The dipole moment μ_z of BiN from density matrices under an energy cap

BiN has a bond of 1.90 Å, with z pointing from Bi to N. Ĥ is the Coulomb Hamiltonian of 10 electrons (20 more are frozen) in 9 orbitals: 5σ² 6σ² 7σ² 3π⁴ of Hartree–Fock (RHF) in def2-TZVP (whose core potential replaces a further 60 electrons, not counted in the labels), and the span of their 4 most occupied MP2 natural virtuals. Its rounded integrals define a finite-basis problem, not the continuum one. Energies are in mEh, with totals counted from E(RHF) = −267.902 Eh. The Fock levels are 5σ −1001, 6σ −667, 7σ −399, 3π −348, 4π 93, 8σ 356 and 9σ 843. Percentages are uncertified weights of vectors in excitations i → a of the RHF determinant (only the largest are listed).

ψ is the lowest of 1436 ¹A₁ states (in C₂v), and A is the dipole moment μ_z, Σqz over all charges q, about the centre of nuclear charge (in D). Operators are projected on these states. Enclose ⟨A⟩ in ψ by semidefinite programs over the 570 elements of the one- and two-electron density matrices, given the electron number N, the spin S and an upper bound U on the energy. Bounds are rounded outwards. Widths are taken from the printed bounds; other table entries, intermediate steps and diagnostics use unrounded values.

The one-electron matrix of A has the rounded eigenvalues −10.67, −9.12, −8.16 (×2), −6.18, −1.76, 0.07 (×2), 4.49, and the frozen electrons add 37.52. Filling the unrounded ones from either end with 5 pairs gives A₋ = −47.1 ≤ A ≤ A₊ = 31. Shell by shell, RHF gives 37.525 (frozen electrons) − 2×6.018 (5σ) − 2×1.370 (6σ) − 2×4.115 (7σ) − 4×4.836 (3π) ≈ −4.83. Every state has ⟨O†O⟩ ≥ 0 for O ~ aa (D), a†a† (Q) and a†a (G), and ⟨O†O + OO†⟩ ≥ 0 for aaa (T1) and a†aa (T2). For O ~ a†a that keep its spin and spatial symmetry, the eigenstate ψ also obeys 12 Brillouin equations ⟨[Ĥ, O]⟩ = 0 (B) and, being the lowest, stability, ⟨[O†, [Ĥ, O]]⟩ ≥ 0 (St). So ⟨A⟩ lies between the extremes of A over all density matrices that pass these tests and have ⟨Ĥ⟩ ≤ U; no gap is needed. With U = −180.17, from full CI, verified dual solutions give these intervals, whose widths are in units of 0.368, the distance from RHF's −4.826 to the uncertified true −4.458:
conditions | largest block | seconds | energy ≥ | ⟨A⟩ | width
D and occupations ≤ 2 | 21 | 0.44 | −5084 | [−35.8, 26.6] | 170
DQ | 21 | 0.49 | −1372 | [−20.0, 10.5] | 83
DQG | 33 | 1.6 | −199 | [−7.0, −1.9] | 14
DQG + B | 33 | 1.4 | −199 | [−5.3, −3.4] | 5.2
DQG + T1 + T2 | 245 | 67 | −182.2 | [−5.3, −3.6] | 4.6
DQG + T1 + T2 + B | 245 | 66 | −182.2 | [−4.70, −4.16] | 1.5

B removes 63% of the DQG width. It cannot raise the energy bound, since the relaxed set is closed under orbital rotations. T1 and T2 take the distance from that bound to U from 18.83 to 2.03, for which a square-root law predicts a width of 5.1×√(2.03/18.83) ≈ 1.7; it is 1.7. Keeping occupations between 0 and 2, DQG + B gives [−5.4, −3.2] without D, [−5.8, −2.1] without Q and [−16.3, 8.6] without G.

On states of this N and S, with the squares O†O sorted by O's spin, the DQG certificates read, with rounded multipliers, A + 7.0 ⪰ 0.0683(U − Ĥ) + squares, whose mean in ψ includes 72% from singlet G, 13% from triplet G and 9.7% from singlet Q; and −1.9 − A ⪰ 0.0692(U − Ĥ) + squares, whose mean in ψ includes 68% from singlet G, 17% from triplet G and 10% from singlet Q. DQG's extreme one-electron density matrices (uncertified) differ most in:
element | of A | at the minimum | in ψ | at the maximum
3π–4π | 4.04 | −0.100 | −0.011 | 0.084
7σ–8σ | 4.04 | −0.079 | 0.014 | 0.098
7σ–9σ | 0.31 | −0.058 | −0.014 | 0.023
6σ–9σ | 0.23 | −0.042 | −0.006 | 0.030
The minimum has |⟨[Ĥ, O]⟩| = 230 for the rotation of 7σ into 8σ, and a violated doublet T2 condition, led by a†(3π) a(3π) a(4π). The maximum has |⟨[Ĥ, O]⟩| = 220 for the rotation of 7σ into 8σ, and a violated doublet T2 condition, led by a†(3π) a(4π) a(3π).

Looser caps give these intervals, beside the extremes over genuine states under the same cap:
cap U | all ¹A₁ states (uncertified) | DQG | DQG + B | DQG + B + St
none | – | [−47.1, 31.0] | [−44.8, 28.1] | [−20.7, 13.2]
0 (RHF) | [−12.2, 3.5] | [−12.6, 4.0] | [−7.6, 0.2] | [−7.6, 0.2]
−155.0 (CISD) | [−7.4, −1.5] | [−8.3, −0.5] | [−5.7, −2.7] | [−5.7, −2.7]
−180.17 (full CI) | [−4.507, −4.410] | [−7.0, −1.9] | [−5.3, −3.4] | [−5.3, −3.4]

Under the RHF and CISD caps, DQG + B gives a narrower interval than perfect knowledge of which density matrices belong to states would. With no cap, B and St leave 43% of DQG's interval, and B alone 93%. The RHF value, −4.826, is first excluded by DQG + T1 + T2 + B, and that proves that correlation in this space raises ⟨A⟩ by 0.12 to 0.67 D. ⟨A⟩ is negative, as DQG is the first to prove, so that the N end is the negative one.